Delsarte–Yudin bounds for 41 axes on ℝP³ with the flat-topped repulsion exp(−(r/0.6)⁴)

N = 41 undirected axes in ℝ⁴ act as classical particles. Two at an angle θ have the distance r = sin θ. (As unit quaternions they are orientations of a rigid body, and θ is half the rotation angle.) The energy E sums exp(−(r/0.6)⁴) over all 820 pairs, and E₀ is its minimum. Particles may coincide.

Bounds are rounded outwards (lower ones down, upper ones up). Gaps and the slack on the trial come from the printed bounds.

Write exp(−(r/0.6)⁴) as f(t), with t = cos²θ. The zonal polynomials of ℝP³ are P₁ = (4t − 1)/3, P₂ = (16t² − 12t + 1)/5, P₃ = (64t³ − 80t² + 24t − 1)/7, P₄ = (256t⁴ − 448t³ + 240t² − 40t + 1)/9, P₅ = (1024t⁵ − 2304t⁴ + 1792t³ − 560t² + 60t − 1)/11, … By the addition theorem, each structure factor S_k = 1 + (2/41) Σ_pairs P_k(t) is a sum of squares. For h = Σ c_k P_k,
E = 840.5 c₀ − 20.5 h(1) + Σ_pairs (f − h) + 20.5 Σ_(k≥1) c_k S_k,
so E₀ ≥ 840.5 c₀ − 20.5 h(1) if h ≤ f and c₁, c₂, … ≥ 0. Numerically f = 0.101 + 0.557 P₁ + 0.523 P₂ + 0.0586 P₃ − 0.169 P₄ − 0.0926 P₅ + 0.00263 P₆ + … The negative P₄ term rules out h = f.

Linear programs find h, and interval arithmetic proves h ≤ f. The dual optimum (uncertified) gives a particle w partners at each contact point t, and its first negative S_k shows the least degree worth trying next.
degree | t (w) with w ≥ 0.01 | f(t) | lower bound | next S_k ≤ −0.002 (k ≤ 20) | seconds
1 | 0.231 (40) | 0.01 | 8.5 | S₂ = −6.4 | 0.03
2 | 0 (19.3), 0.446 (20.7) | 0.0004, 0.094 | 39.97 | S₃ = −3.3 | 0.02
3 | 0 (17.1), 0.375 (21.9), 1 (1.1) | 0.0004, 0.049, 1 | 43.68 | S₅ = −0.93 | 0.03
5 | 0.008 (18), 0.386 (21), 1 (1) | 0.001, 0.055, 1 | 44.07 | – | 0.03

The best of 300 descents puts the particles on 21 sites, to within r = 0.02: 20 sites holding 2 and 1 site holding 1. Between sites t runs from 0 to 0.481. Its S_k start 0.0056, 0.035, 0.27, 5.3, 0.84, 0.92. Its verified energy gives 44.07 ≤ E₀ ≤ 46.18. Random positions average 82.77, so the correlation energy (the amount that the upper bound saves) is 36.59. Relative to the correlation energy, the gap is 103% at degree 1, 17% at 2, 6.8% at 3 and 5.8% at 5.

A short certificate is exactly
h = 0.07679 + 0.4255 P₁ + 0.3946 P₂ + 0.0798 P₃ + 0.0233 P₅,
with h ≤ f proved on 15 subintervals. It has h(1) = 0.99999 against f(1) = 1, so E₀ ≥ 44.04. Its slack on the trial is 2.14. From unrounded values, the S_k supply 55.0% of that, including S₁ (2.3%), S₂ (13.3%), S₃ (20.6%) and S₅ (18.8%). The table shares out the rest, assigning the trial's pairs to the nearest local minimum of f − h.
t | P₁, P₂, P₃, P₅ | f | h | pairs | share of slack
0.008 | −0.323, 0.181, −0.116, −0.05 | 0.00050 | 0.00048 | 390 | 11.1%
0.386 | 0.181, −0.25, 0.004, −0.054 | 0.05453 | 0.05449 | 410 | 33.9%
1 | 1, 1, 1, 1 | 1.00000 | 0.99999 | 20 | under 0.1%

The same h gives E₀ ≥ 0.038395N² − 0.499995N for every N.
N | lower | trial's sites × occupancy | upper
39 | 38.89 | 18×2 + 3×1 | 41.05
40 | 41.43 | 19×2 + 2×1 | 43.56
41 | 44.04 | 20×2 + 1×1 | 46.18
42 | 46.72 | 20×2 + 2×1 | 49.12
43 | 49.49 | 21×2 + 1×1 | 51.80

Must particles come close? If all pairs have r ≥ r₀, h ≤ f is only needed there, and degree 20 gives E ≥ 44.23 for r₀ = 0.05, E ≥ 44.74 for r₀ = 0.1 and E ≥ 46.90 for r₀ = 0.2. The last exceeds the upper bound, so every ground state has a pair with r < 0.2.